Casimir bounds for a Heisenberg magnet on a graph of six sites and seven bonds

Site i has spin sᵢ and spin vector Sᵢ (ħ = 1). Enclose the lowest eigenvalue E₀ of
  (a) H = 2S₁·S₂ + 2S₁·S₃ + S₂·S₄ + S₃·S₅ + S₄·S₅ + 2S₄·S₆ + S₅·S₆, with spin 1/2 on sites 1, 4 and 5; 5/2 on sites 2, 3 and 6
  (b) H = S₁·S₂ + S₁·S₃ + S₂·S₄ + S₃·S₅ + S₄·S₅ + S₄·S₆ + S₅·S₆, with all spins 1/2
  (c) H = S₁·S₂ + S₁·S₃ + 2S₂·S₄ + 2S₃·S₅ + 3S₄·S₅ + S₄·S₆ + S₅·S₆, with spin 3/2 on sites 1, 2 and 3; 2 on sites 4 and 5; 1 on site 6

Bounds are rounded outwards (lower ones down, upper ones up). Percentages come from the rounded numbers as printed.

(a) Giving each term its own lowest eigenvalue, E₀ ≥ −33/2. Larger blocks can do better, and the addition of angular momenta solves some of them.

If the spins of two groups of sites add up to p ≥ q, the scalar product of their spin vectors is at least −q(p + 1). Allowing stars (a site with some of its neighbours), write H as the sum of the left sides in
  S₄·S₆ ≥ −(1/2)·(7/2) = −7/4
  2S₁·(S₂ + S₃) ≥ −2·(1/2)·6 = −6
  S₄·(S₂ + S₅ + S₆) ≥ −(1/2)·(13/2) = −13/4
  S₅·(S₃ + S₆) ≥ −(1/2)·6 = −3
The shared terms add up: 1 + 1 = 2 for S₄·S₆. So E₀ ≥ −14. Allowing fully connected groups gains nothing.

For an upper bound, take the state with
  S₂ + S₃ (spin 5) and S₁ + S₅ (spin 1) coupled to spin 4 up, with scalar product −6 and ⟨S₁ᶻ⟩ = ⟨S₅ᶻ⟩ = −2/5, ⟨S₂ᶻ⟩ = ⟨S₃ᶻ⟩ = 12/5
  S₆ and S₄ coupled to spin 2 up, with scalar product −7/4 and ⟨S₄ᶻ⟩ = −1/3, ⟨S₆ᶻ⟩ = 7/3
In a group of sites at its largest spin p, Sᵢ acts as sᵢ/p times the group's spin, and an inner bond gives sᵢsⱼ. The moments follow from a rule: if spins p and q are coupled to total spin S with Sᶻ = S, the first has the mean z component [S(S+1) + p(p+1) − q(q+1)]/(2S + 2). A bond between separate factors of the state gives ⟨Sᵢᶻ⟩⟨Sⱼᶻ⟩. This gives ⟨H⟩ = 2·(−3/2) + 2·(−3/2) + (12/5)·(−1/3) − 3/2 + (−1/3)·(−2/5) + 2·(−7/4) + (−2/5)·(7/3) = −63/5 = −12.6.

Hence −14 ≤ E₀ ≤ −12.6, a gap of 11% of the trial energy's depth below the spectrum's mean (at 0). Numerically (uncertified) E₀ ≈ −13.2878, so the lower bound has 51% of the slack.

(b) Term by term, E₀ ≥ −21/4.

Allowing stars, write H as the sum of the left sides in
  (1/2)S₁·(S₂ + S₃) ≥ −(1/2)·(1/2)·2 = −1/2
  (1/2)S₂·(S₁ + S₄) ≥ −1/2
  (1/2)S₃·(S₁ + S₅) ≥ −1/2
  (1/2)S₄·(S₂ + S₅ + S₆) ≥ −(1/2)·(1/2)·(5/2) = −5/8
  (1/2)S₅·(S₃ + S₄ + S₆) ≥ −5/8
  (1/2)S₆·(S₄ + S₅) ≥ −1/2
Here 1/2 + 1/2 = 1 for S₁·S₂, S₁·S₃, S₂·S₄, S₃·S₅, S₄·S₅, S₄·S₆, S₅·S₆. So E₀ ≥ −13/4 = −3.25.

Over all pairs of a group with total spin S, Σ Sᵢ·Sⱼ = [S(S+1) − Σ sᵢ(sᵢ+1)]/2. Allowing fully connected groups, write H as the sum of the left sides in
  S₂·(S₁ + S₄) ≥ −(1/2)·2 = −1
  S₃·(S₁ + S₅) ≥ −1
  S₄·S₅ + S₄·S₆ + S₅·S₆ ≥ (3/4 − 3·(3/4))/2 = −3/4
So E₀ ≥ −11/4 = −2.75.

For an upper bound, take 3a + 3b − c, where a = (1,2)(3,5)(4,6), b = (1,3)(2,4)(5,6), c = (1,6)(2,4)(3,5) are products of singlets (↑↓ − ↓↑)/√2. Between two of them, Sᵢ·Sⱼ is −3/4 or 3/4 times the overlap if their bonds link i to j in an odd or even number of steps, and otherwise 0. So
  ⟨a|H|a⟩ = (3/4)(−1 − 1 − 1) = −9/4
  ⟨a|b⟩ = 1/4, ⟨a|H|b⟩ = (3/16)(−1 − 1 − 1 − 1 + 1 − 1 − 1) = −15/16
  ⟨a|c⟩ = −1/2, ⟨a|H|c⟩ = (−3/8)(−1 − 1 − 1 − 1) = 3/2
  ⟨b|H|b⟩ = (3/4)(−1 − 1 − 1) = −9/4
  ⟨b|c⟩ = −1/2, ⟨b|H|c⟩ = (−3/8)(−1 − 1 − 1 − 1) = 3/2
  ⟨c|H|c⟩ = (3/4)(−1 − 1) = −3/2
and ⟨H⟩ = [9·(−9/4) + 18·(−15/16) − 6·(3/2) + 9·(−9/4) − 6·(3/2) − 3/2]/[9 + 18·(1/4) − 6·(−1/2) + 9 − 6·(−1/2) + 1] = −615/236 ≤ −2.6059.

Hence −2.75 ≤ E₀ ≤ −2.6059, a gap of 5.5% of the trial energy's depth below the spectrum's mean (at 0). Numerically E₀ ≈ −2.6160, so the lower bound has 93% of the slack.

(c) Term by term, E₀ ≥ −99/2.

Allowing stars, write H as the sum of the left sides in
  (1/2)S₁·(S₂ + S₃) ≥ −(1/2)·(3/2)·4 = −3
  (1/2)S₂·(S₁ + S₄) ≥ −(1/2)·(3/2)·(9/2) = −27/8
  (1/2)S₃·(S₁ + S₅) ≥ −27/8
  (1/2)S₄·(S₂ + S₅) ≥ −(1/2)·2·(9/2) = −9/2
  S₄·(S₂ + S₅ + S₆) ≥ −2·(11/2) = −11
  (1/2)S₅·(S₃ + S₄) ≥ −9/2
  S₅·(S₃ + S₄ + S₆) ≥ −11
Here 1/2 + 1/2 = 1 for S₁·S₂, S₁·S₃; 1/2 + 1/2 + 1 = 2 for S₂·S₄, S₃·S₅; 1/2 + 1 + 1/2 + 1 = 3 for S₄·S₅. So E₀ ≥ −163/4 = −40.75.

Allowing fully connected groups, write H as the sum of the left sides in
  S₂·(S₁ + S₄) ≥ −(3/2)·(9/2) = −27/4
  S₃·(S₁ + S₅) ≥ −27/4
  S₄·(S₂ + S₅) ≥ −2·(9/2) = −9
  S₅·(S₃ + S₄) ≥ −9
  S₄·S₅ + S₄·S₆ + S₅·S₆ ≥ (0 − 2·6 − 2)/2 = −7
Here 1 + 1 = 2 for S₂·S₄, S₃·S₅; 1 + 1 + 1 = 3 for S₄·S₅. So E₀ ≥ −77/2 = −38.5.

For an upper bound, take the state with
  S₂ + S₅ (spin 7/2) and S₃ + S₄ (spin 7/2) coupled to spin 0, with scalar product −63/4
  S₁ᶻ = 3/2, S₆ᶻ = 1
This gives ⟨H⟩ = 2·(−27/7) + 2·(−27/7) + 3·(−36/7) = −216/7 ≤ −30.8571.

Hence −38.5 ≤ E₀ ≤ −30.8571, a gap of 25% of the trial energy's depth below the spectrum's mean (at 0). Numerically E₀ ≈ −33.1246, so the lower bound has 70% of the slack.